Delsarte–Yudin bounds for 40 particles on the sphere S² with the harmonic contact repulsion max(0, 1 − r/1.7)²

N = 40 classical particles lie on the unit sphere in ℝ³, and r is the chord between two. The energy E sums max(0, 1 − r/1.7)² over all 780 pairs, and E₀ is its minimum. Particles may coincide.

Bounds are rounded outwards (lower ones down, upper ones up). Gaps and the slack on the trial come from the printed bounds.

Write max(0, 1 − r/1.7)² as f(t), with t = x·y = 1 − r²/2. The zonal polynomials of S² are P₁ = t, P₂ = (3t² − 1)/2, P₃ = (5t³ − 3t)/2, P₄ = (35t⁴ − 30t² + 3)/8, P₅ = (63t⁵ − 70t³ + 15t)/8, … By the addition theorem, each structure factor S_k = 1 + (1/20) Σ_pairs P_k(t) is a sum of squares. For h = Σ c_k P_k,
E = 800 c₀ − 20 h(1) + Σ_pairs (f − h) + 20 Σ_(k≥1) c_k S_k,
so E₀ ≥ 800 c₀ − 20 h(1) if h ≤ f and c₁, c₂, … ≥ 0. Numerically f = 0.120 + 0.257 P₁ + 0.215 P₂ + 0.112 P₃ + 0.0569 P₄ + 0.0411 P₅ + 0.0294 P₆ + 0.0203 P₇ + 0.0168 P₈ + … No coefficient with 1 ≤ k ≤ 20 is below −10⁻⁵.

Linear programs find h, and interval arithmetic proves h ≤ f. The dual optimum (uncertified) gives a particle w partners at each contact point t, and its first negative S_k shows the least degree worth trying next.
degree | t (w) with w ≥ 0.01 | f(t) | lower bound | next S_k ≤ −0.002 (k ≤ 30) | seconds
1 | −0.026 (39) | 0.025 | 19.3 | S₂ = −18 | 0.03
2 | −1 (9.7), 0.298 (29.3) | 0, 0.092 | 53.7 | S₃ = −20 | 0.04
3 | −0.59 (19.4), 0.534 (19.6) | 0, 0.187 | 73.09 | S₄ = −13 | 0.04
4 | −1 (4.3), −0.312 (19.9), 0.641 (14.8) | 0, 0.002, 0.252 | 75.50 | S₅ = −14 | 0.04
5 | −0.782 (10.7), −0.034 (17.2), 0.72 (11.1) | 0, 0.024, 0.313 | 77.63 | S₆ = −10 | 0.05
7 | −1 (0.44), −0.844 (6.6), −0.353 (12.3), 0.288 (12.4), 0.795 (7.3) | 0, 0, 0.001, 0.089, 0.389 | 78.993 | S₈ = −6.3 | 0.05
9 | −0.959 (2.3), −0.739 (6.5), −0.341 (9), 0.11 (8.6), 0.504 (7.3), 0.828 (5.4) | 0, 0, 0.001, 0.046, 0.171, 0.429 | 79.2841 | S₁₁ = −0.054 | 0.07
12 | −0.958 (2.3), −0.739 (6.5), −0.341 (9), 0.109 (8.6), 0.503 (7.3), 0.828 (5.4) | 0, 0, 0.001, 0.046, 0.171, 0.429 | 79.2841 | S₁₄ = −2.2 | 0.06
30 | −0.974 (1), …, 0.394 (2.6), 0.543 (2.8), 0.636 (2.2), 0.836 (4.8) | 0, …, 0.124, 0.192, 0.248, 0.44 | 79.3078 | – | 0.1

The best of 300 descents has, numerically, the point group D2, 10 kinds of site and the Delaunay coordinations 5 (×16), 6 (×20), 7 (×4), with t from −0.997 to 0.870. Its S_k start 0, 3.6×10⁻⁵, 2.4×10⁻⁶, 0.0013, 0.00020, 0.00071, 0.0026, 0.012. Its verified energy gives 79.3078 ≤ E₀ ≤ 79.3585. Random positions average 93.92, so the correlation energy (the amount that the upper bound saves) is 14.56. Relative to the correlation energy, the gap is 412% at degree 1, 176% at 2, 43% at 3, 27% at 4, 12% at 5, 2.5% at 7, 0.51% at 9, 0.51% at 12 and 0.35% at 30.

A short certificate is exactly
h = 0.118515 + 0.2516 P₁ + 0.20642 P₂ + 0.10125 P₃ + 0.04436 P₄ + 0.02742 P₅ + 0.01522 P₆ + 0.00654 P₇ + 0.00374 P₈ + 0.00154 P₉,
with h ≤ f proved on 28 subintervals. It has h(1) = 0.776605 against f(1) = 1, so E₀ ≥ 79.2799. Its slack on the trial is 0.0786. From unrounded values, the S_k supply 5.7% of that. The table shares out the rest, assigning the trial's pairs to the nearest local minimum of f − h.
t | P₁, P₂, P₃, P₄, P₅, P₆, P₇, P₈, P₉ | f | h | pairs | share of slack
−0.959 | −0.959, 0.88, −0.766, 0.627, −0.469, 0.302, −0.136, −0.02, 0.157 | 0 | −1×10⁻⁷ | 56 | 2.1%
−0.74 | −0.74, 0.321, 0.097, −0.367, 0.411, −0.252, −0.006, 0.229, −0.314 | 0 | −0.000010 | 128 | 16.6%
−0.341 | −0.341, −0.326, 0.412, −0.002, −0.329, 0.207, 0.151, −0.278, 0.045 | 0.001344 | 0.001336 | 168 | 30.2%
0.11 | 0.11, −0.482, −0.162, 0.33, 0.195, −0.236, −0.215, 0.162, 0.225 | 0.046309 | 0.046303 | 156 | 11.1%
0.504 | 0.504, −0.119, −0.436, −0.295, 0.081, 0.321, 0.231, −0.062, −0.265 | 0.171497 | 0.171495 | 146 | 8.1%
0.828 | 0.828, 0.528, 0.177, −0.14, −0.35, −0.415, −0.338, −0.162, 0.048 | 0.429013 | 0.429012 | 126 | 26.2%

The same h gives E₀ ≥ 0.0592575N² − 0.3883025N for every N.
N | lower | upper
38 | 70.8123 | 70.8767
39 | 74.9868 | 75.0612
40 | 79.2799 | 79.3585
41 | 83.6914 | 83.7718
42 | 88.2215 | 88.3085